Quantum Max Cut on a graph with 7 vertices and 11 edges

On 7 qubits, hᵢⱼ = (1 − SWAPᵢⱼ)/2 projects on a singlet. Bound the top eigenvalue λ of Σ hᵢⱼ over the 11 edges 1–2, 1–4, 2–3, 2–5, 2–7, 3–4, 4–5, 4–6, 4–7, 5–6, 6–7.

Bounds are rounded outwards (lower ones down, upper ones up). Percentages come from the printed bounds, and the share of λ that the matching achieves is rounded down.

Any state's score bounds λ from below. A maximum cut, {1,3,5,7} | {2,4,6}, misses 4–6, and scores 10/2 as a product state. Singlets on the matching 1–4, 2–7, 5–6 leave 1/4 on the other edges, and score 3 + 8/4 = 5.

From above, a star of d edges has Σh ≤ (d+1)/2, so the positive parts of 2⟨h⟩ − 1 form a fractional matching. Its dual, yᵢ + yⱼ ≥ 1 with y = 1 on {2,4,6} (0 elsewhere), gives λ ≤ (11 + 3)/2 = 7.

Squares of Hermitian operators are nonnegative, and expand by h² = h and {hᵢⱼ, hᵢₖ} = (hᵢⱼ + hᵢₖ − hⱼₖ)/2.
  (5 − 2(h₁₂ + h₂₃ + h₂₅ + h₂₇))² = 25 − 10(h₁₂ + h₂₃ + h₂₅ + h₂₇) − 2(h₁₃ + h₁₅ + h₁₇ + h₃₅ + h₃₇ + h₅₇), weight 24
  (9 − 4(h₁₄ + h₃₄) − 3(h₄₅ + h₄₇) − h₄₆)² = 81 − 34(h₁₄ + h₃₄) − 27(h₄₅ + h₄₇) − 10h₄₆ − 8h₁₃ − 6(h₁₅ + h₁₇ + h₃₅ + h₃₇) − 2(h₁₆ + h₃₆) − 1.5(h₅₆ + h₆₇) − 4.5h₅₇, weight 7
  (5 − 2h₄₆ − 3(h₅₆ + h₆₇))² = 25 − 10h₄₆ − 13.5(h₅₆ + h₆₇) − 3(h₄₅ + h₄₇) − 4.5h₅₇, weight 17
The weighted sum is ≥ 0, with constant 24×25 + 7×81 + 17×25 = 1592. Dropping non-edges, each coefficient of −h should reach 240:
  1–2, 2–3: 24×10 = 240
  1–4, 3–4: 7×34 = 238, short by 2 each
  2–5, 2–7: 24×10 = 240
  4–5, 4–7: 7×27 + 17×3 = 240
  4–6: 7×10 + 17×10 = 240
  5–6, 6–7: 7×1.5 + 17×13.5 = 240
Since h ≤ 1, λ ≤ (1592 + 4)/240 = 6.65.

Diagonalization certifies 6.42724 ≤ λ ≤ 6.42725. Measured from the lower end, the stars are 8.9% off and these squares 3.5%. At level k of a hierarchy, a semidefinite program finds the best sum of squares of degree-k polynomials in Paulis or swaps:
  Pauli level 1 (12 moments): λ ≤ 9.5001, 48% off
  swap level 1 (53 moments): λ ≤ 6.4305, 0.051% off
  Pauli level 2 (53 moments, 0.1 s): λ ≤ 6.42752, 0.0044% off
  swap level 2 (89 moments, 0.7 s): λ ≤ 6.42725, <0.001% off

Total spin 7/2 scores 0. For each lower total spin S, the top eigenvalue, and its bound from swap level 1 with ⟨hS²⟩ = S(S+1)⟨h⟩ imposed:
  S = 5/2, irrep [6,1], dimension 7 − 1 = 6: x/2 ≈ 3.301, where x³ − 12x² + 42x − 42 = 0; bound 3.301
  S = 3/2, irrep [5,2], dimension 21 − 7 = 14: 5.564; bound 5.565
  S = 1/2, irrep [4,3], dimension 35 − 21 = 14: 6.427; bound 6.428
Only S = 1/2 has a bound reaching λ.

By the printed squares alone, the matching achieves 5/6.65 ≥ 75.1% of λ.